Lower bounds from smaller clusters, for charges (+5, −1, −1, −1, −2) of masses (∞, 1, 1, 1, 1)

Five point charges move in continuous three-dimensional space, with H = Σ pᵢ²/2mᵢ + Σᵢ<ⱼ qᵢqⱼ/rᵢⱼ and ħ = 1. Particles 1 to 5 have charges +5, −1, −1, −1, −2 and masses ∞, 1, 1, 1, 1. E is the bottom of the spectrum. No exclusion principle is imposed, as if identical particles were bosons or all had different internal states. Labels such as 12 name groups of particles. Bound E by splitting H.

Bounds are rounded outwards (lower ones down, upper ones up). Gaps, and percentages of them, come from the printed numbers.

If H is split into pieces, E is at least the sum of their ground energies. An attraction −g/r with kinetic energy νk²/2, where the momentum k is conjugate to the separation, has the ground energy −g²/(2ν). An isolated pair has ν = 1/mᵢ + 1/mⱼ:
attracting pairs | g | ν | energy alone
12, 13, 14 | 5 | 1 | −12.5
15 | 10 | 1 | −50

Drop the repulsions (23, 24, 25, 34, 35, 45) and divide each particle's kinetic energy equally among its attractions. Rounded down, the pairs get ν₁₂ = ν₁₃ = ν₁₄ = ν₁₅ = 1, so E ≥ −½[3 × 25/1 + 100/1] = −87.50. Letting each k mix in the other particles' momenta was found to gain under 2%.

A triple can also keep part of a repulsion. Each takes a positive part of the kinetic form, which fixes its three ν (rounded here, with their shares of the isolated values; the rest of each is spent in triples that lack that pair). Its energy is at least inf (hφ)/φ for its Hamiltonian h and any φ > 0 (Barta). Here log φ is a polynomial of 255 terms in compactified distances, and Bernstein expansions verify the infimum. With optimized shares:
123 (and likewise 124, 134): potential −1.125/r₁₂ − 1.125/r₁₃ + 1/r₂₃, with ν₁₂ = 0.2757 (28%), ν₁₃ = 0.2757 (28%), ν₂₃ = 0.4712 (24%). Its pair 12 alone would have −2.295, and the triple is above −2.583.
125 (and likewise 135, 145): potential −2.75/r₁₂ − (10/3)/r₁₅ + 2/r₂₅, with ν₁₂ = 0.4454 (45%), ν₁₅ = 0.3333 (33%), ν₂₅ = 0.6944 (35%). Its pair 15 alone would have −16.67, and the triple is above −17.745.
So E ≥ −3 × 2.583 − 3 × 17.745 ≥ −60.99.

From above, 300 correlated Gaussians give E ≤ −60.30, in ball arithmetic. Relative to that energy:
pieces | E ≥ | gap | seconds
pairs, equal shares | −87.50 | 45% | –
triples | −60.99 | 1.1% | 36
Thus −60.99 ≤ E ≤ −60.30, from the row for triples. Triples close 97% of the gap that pairs leave.

The rest is uncertified. The triples' own trial energies add up to −60.81, so up to about 26% of their gap comes from bounding them, and the rest from the splitting. With the repulsions dropped, the best triples would give about −87.5. In the Gaussian state the repulsion is 4.80 (23, 24, 34) and 14.9 (25, 35, 45), or 72% of the pairs' gap of 27.20. Each triple's mean in that state exceeds its bound. The last column is the loss, relative to |E|, of the best splitting without that triple and its copies.
triple | mean | excess, over all copies | loss without it
123 (×3) | −2.486 | 0.291 | 8.9%
125 (×3) | −17.615 | 0.390 | 30%

The relaxations' optimal ⟨1/r⟩, beside the Gaussian state's:
pairs | coupling | triples' optimum | Gaussians
12, 13, 14 | −5 | 2.9 | 2.89
15 | −10 | 9.7 | 9.70
23, 24, 34 | +1 | 1.5 | 1.60
25, 35, 45 | +2 | 2.4 | 2.49